A particle in a wavy disc with the harmonics 2 and 6

A hard wall follows (0.6ρ cos t, ρ sin t), with ρ = 1 + 0.2 cos 2t − 0.02 cos 6t. Bound the lowest eigenvalue λ of the continuum −∇² inside.

Bounds, including those on the sums u and v, are rounded outwards (lower ones down, upper ones up). Percentages come from the printed bounds.

The area is 0.61212π, so Faber–Krahn gives λ ≥ 9.447. In polar coordinates, these two sums solve −∇²ψ = k²ψ exactly, for k = 3.08 and 3.11:

u = J₀(3.08r) − 0.22 J₂(3.08r) cos 2θ − 0.67 J₄(3.08r) cos 4θ − 1.2 J₆(3.08r) cos 6θ + 42 J₈(3.08r) cos 8θ − 2600 J₁₀(3.08r) cos 10θ
v = J₀(3.11r) − 0.2 J₂(3.11r) cos 2θ − 0.67 J₄(3.11r) cos 4θ − 1.2 J₆(3.11r) cos 6θ + 39 J₈(3.11r) cos 8θ − 2200 J₁₀(3.11r) cos 10θ

Along the part of the wall that symmetry doesn't repeat, with each term rounded to four decimals and left out if that gives zero:

t | r, θ | u on the wall | v on the wall
0° | 0.708, 0.0° | 0.1212 − 0.0861 − 0.0310 − 0.0024 + 0.0018 − 0.0015 = 0.0020 | 0.1093 − 0.0791 − 0.0320 − 0.0025 + 0.0018 − 0.0014 = −0.0039
7.5° | 0.718, 12.4° | 0.1039 − 0.0794 − 0.0211 − 0.0007 − 0.0003 + 0.0010 = 0.0034 | 0.0920 − 0.0729 − 0.0218 − 0.0007 − 0.0003 + 0.0009 = −0.0028
15° | 0.745, 24.1° | 0.0590 − 0.0606 + 0.0040 + 0.0025 − 0.0026 + 0.0012 = 0.0035 | 0.0470 − 0.0556 + 0.0042 + 0.0027 − 0.0026 + 0.0011 = −0.0032
22.5° | 0.778, 34.6° | 0.0039 − 0.0336 + 0.0321 + 0.0036 + 0.0005 − 0.0037 = 0.0028 | −0.0082 − 0.0308 + 0.0332 + 0.0038 + 0.0005 − 0.0035 = −0.0050
30° | 0.808, 43.9° | −0.0422 − 0.0038 + 0.0485 + 0.0006 + 0.0050 − 0.0011 = 0.0070 | −0.0542 − 0.0034 + 0.0501 + 0.0006 + 0.0050 − 0.0010 = −0.0029
37.5° | 0.824, 52.0° | −0.0666 + 0.0239 + 0.0459 − 0.0037 + 0.0033 + 0.0063 = 0.0091 | −0.0786 + 0.0219 + 0.0474 − 0.0039 + 0.0033 + 0.0058 = −0.0041
45° | 0.825, 59.0° | −0.0680 + 0.0467 + 0.0290 − 0.0055 − 0.0022 + 0.0043 = 0.0043 | −0.0800 + 0.0428 + 0.0300 − 0.0058 − 0.0022 + 0.0040 = −0.0112
52.5° | 0.816, 65.3° | −0.0547 + 0.0641 + 0.0078 − 0.0044 − 0.0052 − 0.0024 = 0.0052 | −0.0667 + 0.0587 + 0.0080 − 0.0047 − 0.0052 − 0.0022 = −0.0121
60° | 0.807, 70.9° | −0.0405 + 0.0767 − 0.0114 − 0.0020 − 0.0044 − 0.0053 = 0.0131 | −0.0525 + 0.0703 − 0.0117 − 0.0022 − 0.0044 − 0.0050 = −0.0055
67.5° | 0.804, 76.0° | −0.0364 + 0.0860 − 0.0269 + 0.0005 − 0.0018 − 0.0040 = 0.0174 | −0.0484 + 0.0788 − 0.0278 + 0.0006 − 0.0018 − 0.0037 = −0.0023
75° | 0.809, 80.9° | −0.0441 + 0.0929 − 0.0393 + 0.0029 + 0.0015 − 0.0001 = 0.0138 | −0.0561 + 0.0851 − 0.0406 + 0.0030 + 0.0015 − 0.0001 = −0.0072
82.5° | 0.816, 85.5° | −0.0557 + 0.0974 − 0.0479 + 0.0047 + 0.0044 + 0.0043 = 0.0072 | −0.0677 + 0.0892 − 0.0495 + 0.0049 + 0.0044 + 0.0040 = −0.0147
90° | 0.820, 90.0° | −0.0610 + 0.0989 − 0.0511 + 0.0054 + 0.0056 + 0.0064 = 0.0042 | −0.0730 + 0.0906 − 0.0528 + 0.0057 + 0.0056 + 0.0059 = −0.0180

A fine grid with a bound on the second derivative proves u ≥ 0.0020 and v ≤ −0.0022 on the whole wall. As v(0) = 1, a nodal domain of v lies inside, so λ ≤ 3.11² = 9.6721. If u were negative somewhere inside, that nodal domain would have the level 3.08², and so by Faber–Krahn an area of at least 0.6096π. For r ≤ 0.1, |Jₘ(x)| ≤ (x/2)ᵐ/m! gives u ≥ J₀(0.308) − 0.003 > 0. The remaining area 0.60212π is too small. So u is positive, and by Barta λ ≥ 3.08² = 9.4864. Linear programs for the coefficients, which must leave a margin for the gaps in the grid, give:

highest order | lower | upper | gap/upper | time
0 | 8.4 | 11.6 | 28% | 0.2 s
2 | 8.8 | 10.2 | 14% | 0.2 s
4 | 9.44 | 9.68 | 2.5% | 0.3 s
8 | 9.49 | 9.67 | 1.9% | 0.4 s
14 | 9.573 | 9.594 | 0.22% | 0.6 s
22 | 9.5804 | 9.5872 | 0.071% | 0.9 s
34 | 9.5828 | 9.5847 | 0.020% | 1.1 s

The best lower bound, 9.5828, beats Faber–Krahn by 1.4%.